Stark shift of 5-methylthiophene-2-carbaldehyde at 15 kV/cm

Treat 5-methylthiophene-2-carbaldehyde (SMILES Cc1ccc(C=O)s1), with the dihedral S–C–C–O near 180°, as a rigid rotor with principal axes a, b and c, ignoring nuclear spin and any torsion or inversion (whose tunnelling can average away a component of a real dipole). Its calculated dipole (B3LYP/def2-SVPD) is 4.43 D along the a axis and 0.25 D along the b axis. With no angular momentum about the field, a state is a function of the field's direction n = (x, y, z) in the frame (a, b, c). In GHz, with its rounded rotational constants, a coupling of 0.5034 per D·kV/cm and L = −i n×∇ on the unit sphere,

H = 4.85 L_x² + 1.12 L_y² + 0.912 L_z² − 33.5x − 1.9y.

Bound its lowest eigenvalue E, and how well 15 kV/cm orients the dipole. All claims are about this model, not about experiment.

Bounds, including derived ones and any figure marked "at least", are rounded outwards (lower ones down, upper ones up), and the field term's minimum is rounded down. Gaps and percentages come from the printed bounds.

The field term alone gives E ≥ −33.5539. To use the kinetic energy, take Barta's bound E ≥ min Hψ/ψ with ψ = exp(k·n). The linear part of this local energy is (2.032k_x − 33.5)x + (5.762k_y − 1.9)y, when k_z = 0, and the rest is −4.85(n×k)_x² − 1.12(n×k)_y² − 0.912(n×k)_z². Cancelling the linear part, with k ≈ (16.5, 0.33, 0), proves E ≥ −305, worse than before. The better choice k = (3.6, 0.14, 0) has

Hψ/ψ ≈ −26.1848x − 1.0933y − 0.0179x² + 0.9193xy − 11.8195y² − 14.6103z².

Add 14.611(x² + y² + z² − 1), which is zero, and complete the squares:

14.59(x + 0.0315y − 0.8972)² + 2.777(y − 0.04835)² + 0.00074z² − 26.3635.

Done in exact fractions, this gives E ≥ −26.364.

From above, k = (4.05, 0.16, 0) has |⟨n⟩| = coth 2|k| − 1/(2|k|) = 0.8766396, with |k| = 4.053159, and energy (0.8766396/4.053159)(1.016·4.05² + 2.881·0.16² − 33.5·4.05 − 1.9·0.16). Hence E ≤ −25.789.

For a convergent ladder, keep the spherical harmonics up to J, and within the rest replace the field term by its minimum, about −33.5539. That lowers H and leaves only shell J + 1 coupled; higher shells lie above 0.912(J + 2)(J + 3) − 33.5539. At J = 0 the coupled levels solve E = −33.5²/[3(−31.52 − E)] − 1.9²/[3(−27.79 − E)], the rest of shell 1 lies at −27.58, and the bound is the least of all these.

J | lower | Ritz (upper) | gap/|E| | time
0 | −41 | 0 | 159% | 4 ms
1 | −38 | −18 | 78% | 5 ms
2 | −32.7 | −23.7 | 35% | 5 ms
3 | −27.6 | −25.3 | 8.9% | 5 ms
4 | −25.92 | −25.74 | 0.70% | 7 ms
5 | −25.809 | −25.796 | 0.050% | 7 ms
6 | −25.80255 | −25.80201 | 0.0021% | 10 ms
7 | −25.802338 | −25.802319 | 7.4×10⁻⁵% | 10 ms
8 | −25.802332 | −25.802330 | 7.8×10⁻⁶% | 20 ms

So the exponentials miss E by 2.2% from below and 0.052% from above, and the ladder passes them at J = 4 and J = 5. Second-order perturbation theory, −(33.5²/2.032 + 1.9²/5.762)/3 = −184, is too low by at least 150. Harmonic libration about the field, with quanta 7.823 and 8.716, gives half their sum less 33.5539, or −25.28, too high by at least 0.52. Taken alone, the dipole along a gives [−25.770, −25.769] and the dipole along b gives [−0.20424, −0.20423]; their sum is too low by at least 0.17.

E is concave in the field, and its slope against the relative field is −√(33.5² + 1.9²)⟨cos⟩, for the angle between dipole and field. At 14.85 and 15.15 kV/cm it is at least −25.50831 and −26.09657, against at most −25.80233 midway. So (−25.50831 + 25.80233)/0.01 ≤ √(33.5² + 1.9²)⟨cos⟩ ≤ (−25.80233 + 26.09657)/0.01, and for 5-methylthiophene-2-carbaldehyde ⟨cos⟩ lies in [0.87626, 0.87692]. The last Ritz state has ⟨n⟩ = (0.876, 0.034, 0), uncertified, for a dipole along (0.998, 0.057, 0). The next eigenvalue of this H, 2.032 above E without a field, lies in [−14.14387, −14.14385] by the last row's matrices, which is 11.6584 to 11.6585 above it.

Gaps and ratios use the printed bounds unless stated. Intermediate decimals and uncertified values are each rounded from full precision. The comparisons with E use the table's best bounds, which are tighter than the worked exponentials'.